One electron on the bare nuclei of C₄H₄O₄ (SMILES O=C(O)/C=C/C(=O)O)

The 12 nuclei of C₄H₄O₄ are fixed by this idealized Z-matrix, in bohr and degrees:
O1
C2 O1 2.3
O3 C2 2.55 O1 122
C4 C2 2.75 O1 124 O3 180
C5 C4 2.55 C2 123 O1 180
C6 C5 2.75 C4 119 C2 180
O7 C6 2.3 C5 127 C4 0
O8 C6 2.55 C5 110 C4 180
H9 O3 1.85 C2 104 O1 0
H10 C4 2.05 C2 115 O1 0
H11 C5 2.05 C4 123 C2 0
H12 O8 1.85 C6 104 C5 180
One nonrelativistic electron in ℝ³ has H = −½Δ − Σ Zᵢ/rᵢ in atomic units. We enclose the deepest levels of this ion, C₄H₄O₄⁵⁹⁺.

Bounds are rounded outwards (lower ones down, upper ones up). Percentages come from the printed numbers.

Near a nucleus Z, the other 11 attract by Φ + U₁ + U₂ + …, where the multipole Uₗ has the angular mean square (Mₗrˡ)²/(2l+1), so M₁ is the field. Its 1s level should be near e = −Z²/2 − Φ. Distances are shown rounded, but all sums use them unrounded.
O1: Φ = 6/2.3 + 8/4.24 + 6/4.46 + 6/6.77 + 6/9.03 + 8/9.62 + 8/11.1 + 1/4.22 + 1/4.90 + 1/7.49 + 1/12.5 ≈ 9.597, so e ≈ −41.597. The fields, 1.1 from C2, 0.44 from O3, 0.30 from C4, 0.13 from C5 and 7 more, combine to M₁ = 2.16; M₂ = 0.631 and M₃ = 0.228.
C2: Φ = 8/2.3 + 8/2.55 + 6/2.75 + 6/4.66 + 6/7.15 + 8/8.13 + 8/9.000 + 1/3.49 + 1/4.07 + 1/5.20 + 1/10.5 ≈ 13.616, so e ≈ −31.616. The fields, 1.5 from O1, 1.2 from O3, 0.79 from C4, 0.28 from C5 and 7 more, combine to M₁ = 0.132; M₂ = 0.845 and M₃ = 0.465.
O3: Φ = 8/4.24 + 6/2.55 + 6/4.45 + 6/5.18 + 6/7.93 + 8/9.46 + 8/9.17 + 1/1.85 + 1/6.26 + 1/4.66 + 1/10.9 ≈ 10.228, so e ≈ −42.228. The fields, 0.92 from C2, 0.44 from O1, 0.30 from C4, 0.29 from H9 and 7 more, combine to M₁ = 1.75; M₂ = 0.460 and M₃ = 0.188.
C4: Φ = 8/4.46 + 6/2.75 + 8/4.45 + 6/2.55 + 6/4.57 + 8/5.38 + 8/6.71 + 1/5.96 + 1/2.05 + 1/4.05 + 1/8.03 ≈ 13.145, so e ≈ −31.145. The fields, 0.92 from C5, 0.79 from C2, 0.40 from O3, 0.40 from O1 and 7 more, combine to M₁ = 0.941; M₂ = 0.653 and M₃ = 0.241.
C5: Φ = 8/6.77 + 6/4.66 + 8/5.18 + 6/2.55 + 6/2.75 + 8/4.52 + 8/4.34 + 1/6.999 + 1/4.03 + 1/2.05 + 1/5.89 ≈ 13.208, so e ≈ −31.208. The fields, 0.92 from C4, 0.79 from C6, 0.42 from O8, 0.39 from O7 and 7 more, combine to M₁ = 0.887; M₂ = 0.650 and M₃ = 0.241.
C6: Φ = 8/9.03 + 6/7.15 + 8/7.93 + 6/4.57 + 6/2.75 + 8/2.3 + 8/2.55 + 1/9.74 + 1/5.01 + 1/4.13 + 1/3.49 ≈ 13.675, so e ≈ −31.675. The fields, 1.5 from O7, 1.2 from O8, 0.79 from C5, 0.29 from C4 and 7 more, combine to M₁ = 0.245; M₂ = 0.830 and M₃ = 0.465.
O7: Φ = 8/9.62 + 6/8.13 + 8/9.46 + 6/5.38 + 6/4.52 + 6/2.3 + 8/4.26 + 1/11.2 + 1/4.89 + 1/6.27 + 1/4.25 ≈ 10.029, so e ≈ −42.029. The fields, 1.1 from C6, 0.44 from O8, 0.29 from C5, 0.21 from C4 and 7 more, combine to M₁ = 2.12; M₂ = 0.604 and M₃ = 0.224.
O8: Φ = 8/11.1 + 6/9.000 + 8/9.17 + 6/6.71 + 6/4.34 + 6/2.55 + 8/4.26 + 1/11.0 + 1/7.49 + 1/4.62 + 1/1.85 ≈ 9.747, so e ≈ −41.747. The fields, 0.92 from C6, 0.44 from O7, 0.32 from C5, 0.29 from H12 and 7 more, combine to M₁ = 1.83; M₂ = 0.475 and M₃ = 0.195.

Cutting space into disjoint balls and their exterior, with Neumann conditions, lowers every level. For a nucleus alone in a ball of radius d, the slopes of hydrogen's regular s and p solutions at Zd give floors, in units of Z²: O (d = 0.7) has its first two levels above −0.503×64 and −0.181×64; C (d = 0.8) has its first two levels above −0.509×36 and −0.193×36; H (d = 0.5) has no level under −3.056. In C6's ball the others attract by at most Σ Z/(distance − 0.8) ≈ 8/8.23 + 6/6.35 + 8/7.13 + 6/3.77 + 6/1.95 + 8/1.5 + 8/1.75 + 1/8.94 + 1/4.21 + 1/3.33 + 1/2.69, which rounds up to 18.7. The exterior's potential is harmonic, so it is lowest on some ball's surface. For each ball, here are that attraction, the floors under its first two levels, and the floor under the potential on its surface.
ball | others | first | second | surface
O1 | 11.8 | −44.0 | −23.4 | −23.3
C2 | 18.6 | −37.0 | −25.6 | −26.1
O3 | 12.6 | −44.8 | −24.2 | −24.1
C4 | 17.1 | −35.5 | −24.1 | −24.6
C5 | 17.2 | −35.6 | −24.2 | −24.7
C6 | 18.7 | −37.1 | −25.7 | −26.2
O7 | 12.3 | −44.5 | −23.9 | −23.8
O8 | 12.0 | −44.2 | −23.6 | −23.5
H11 (the worst H) | 15.5 | −18.6 | – | −17.5
So at most 8 levels lie under ρ = −26.2, set by C6's surface, and the ground energy is at least −44.8, against −1800 for the united atom.

With that count, Temple's lower bound lies about σ²/(−26.2 − e) under the energy of a trial function with variance σ². A plain 1s has σ² ≈ M₁²/Z² + 9M₂²/2Z⁴ + 45M₃²/Z⁶. The factor 1 + Σ Uₗ(1/(lZ²) + r/((l+1)Z)), over l ≤ L, cancels those multipoles and gains about 9M₁²/4Z⁴ + 15M₂²/2Z⁶ + 525M₃²/8Z⁸.
O1: σ² ≈ 2.16²/64 + 0.631²/910 + 0.228²/5825 ≈ 0.073, and with every remainder bounded it is at most 0.074, costing 0.074/15.4 = 0.0048. Polarizing gains 0.0026 + 1.1×10⁻⁵ + 2.0×10⁻⁷, and leaves σ² ≤ 0.00070, 6.8×10⁻⁵, 5.4×10⁻⁵ for L = 1, 2, 3.
C2: σ² ≈ 0.132²/36 + 0.845²/288 + 0.465²/1037 ≈ 0.0032, and with every remainder bounded it is at most 0.0034, costing 0.0034/5.42 = 0.00063. Polarizing gains 3.0×10⁻⁵ + 0.00011 + 8.4×10⁻⁶, and leaves σ² ≤ 0.0029, 0.00028, 2.9×10⁻⁵ for L = 1, 2, 3.
O3: σ² ≈ 1.75²/64 + 0.460²/910 + 0.188²/5825 ≈ 0.048, and with every remainder bounded it is at most 0.049, costing 0.049/16.0 = 0.0031. Polarizing gains 0.0017 + 6.1×10⁻⁶ + 1.4×10⁻⁷, and leaves σ² ≤ 0.00035, 3.2×10⁻⁵, 2.4×10⁻⁵ for L = 1, 2, 3.
C4: σ² ≈ 0.941²/36 + 0.653²/288 + 0.241²/1037 ≈ 0.026, and with every remainder bounded it is at most 0.027, costing 0.027/4.95 = 0.0055. Polarizing gains 0.0015 + 6.9×10⁻⁵ + 2.3×10⁻⁶, and leaves σ² ≤ 0.0017, 0.00012, 3.4×10⁻⁵ for L = 1, 2, 3.
C5: σ² ≈ 0.887²/36 + 0.650²/288 + 0.241²/1037 ≈ 0.023, and with every remainder bounded it is at most 0.024, costing 0.024/5.01 = 0.0048. Polarizing gains 0.0014 + 6.8×10⁻⁵ + 2.3×10⁻⁶, and leaves σ² ≤ 0.0017, 0.00011, 2.9×10⁻⁵ for L = 1, 2, 3.
C6: σ² ≈ 0.245²/36 + 0.830²/288 + 0.465²/1037 ≈ 0.0043, and with every remainder bounded it is at most 0.0045, costing 0.0045/5.48 = 0.00082. Polarizing gains 0.00010 + 0.00011 + 8.4×10⁻⁶, and leaves σ² ≤ 0.0028, 0.00028, 3.1×10⁻⁵ for L = 1, 2, 3.
O7: σ² ≈ 2.12²/64 + 0.604²/910 + 0.224²/5825 ≈ 0.071, and with every remainder bounded it is at most 0.071, costing 0.071/15.8 = 0.0045. Polarizing gains 0.0025 + 1.0×10⁻⁵ + 2.0×10⁻⁷, and leaves σ² ≤ 0.00064, 6.3×10⁻⁵, 5.0×10⁻⁵ for L = 1, 2, 3.
O8: σ² ≈ 1.83²/64 + 0.475²/910 + 0.195²/5825 ≈ 0.053, and with every remainder bounded it is at most 0.053, costing 0.053/15.5 = 0.0034. Polarizing gains 0.0018 + 6.5×10⁻⁶ + 1.5×10⁻⁷, and leaves σ² ≤ 0.00038, 3.7×10⁻⁵, 2.8×10⁻⁵ for L = 1, 2, 3.

Lehmann's method treats the 8 functions together: if (H−λ)(H−ρ) is negative on the span of m of them, m levels lie between λ and ρ. Terms between sites are bounded by Cauchy–Schwarz. This and Ritz's upper bounds take 1.2 s of interval arithmetic. The table has each level's enclosure without polarization, its widths before rounding as L grows, and the best enclosure.
level | near | L=0 | widths at L=1, 2, 3 | best | width/Φ
1 | O3 | [−42.2312, −42.2280] | 2×10⁻⁵, 2×10⁻⁶, 1×10⁻⁶ | [−42.229791, −42.229789] | 2×10⁻⁵%
2 | O7 | [−42.0340, −42.0294] | 4×10⁻⁵, 4×10⁻⁶, 3×10⁻⁶ | [−42.031902, −42.031898] | 4×10⁻⁵%
3 | O8 | [−41.7505, −41.7470] | 2×10⁻⁵, 2×10⁻⁶, 2×10⁻⁶ | [−41.748926, −41.748924] | 2×10⁻⁵%
4 | O1 | [−41.6018, −41.5969] | 4×10⁻⁵, 4×10⁻⁶, 3×10⁻⁶ | [−41.599509, −41.599505] | 4×10⁻⁵%
5 | C6 | [−31.67582, −31.67500] | 0.0005, 5×10⁻⁵, 8×10⁻⁶ | [−31.675235, −31.675226] | 7×10⁻⁵%
6 | C2 | [−31.61676, −31.61613] | 0.0005, 5×10⁻⁵, 8×10⁻⁶ | [−31.616298, −31.616289] | 7×10⁻⁵%
7 | C5 | [−31.2132, −31.2083] | 0.0003, 4×10⁻⁵, 2×10⁻⁵ | [−31.20985, −31.20982] | 0.0002%
8 | C4 | [−31.1503, −31.1449] | 0.0004, 4×10⁻⁵, 2×10⁻⁵ | [−31.14655, −31.14651] | 0.0003%

The O levels spread over at least 0.630, from O3 up to O1. The C levels spread over at least 0.528, from C6 up to C4. To more digits O1's e is in [−41.5969112, −41.5969111], so level 4 lies between 0.00259 and 0.00260 below it. The balls' −44.8 was 6.1% too low.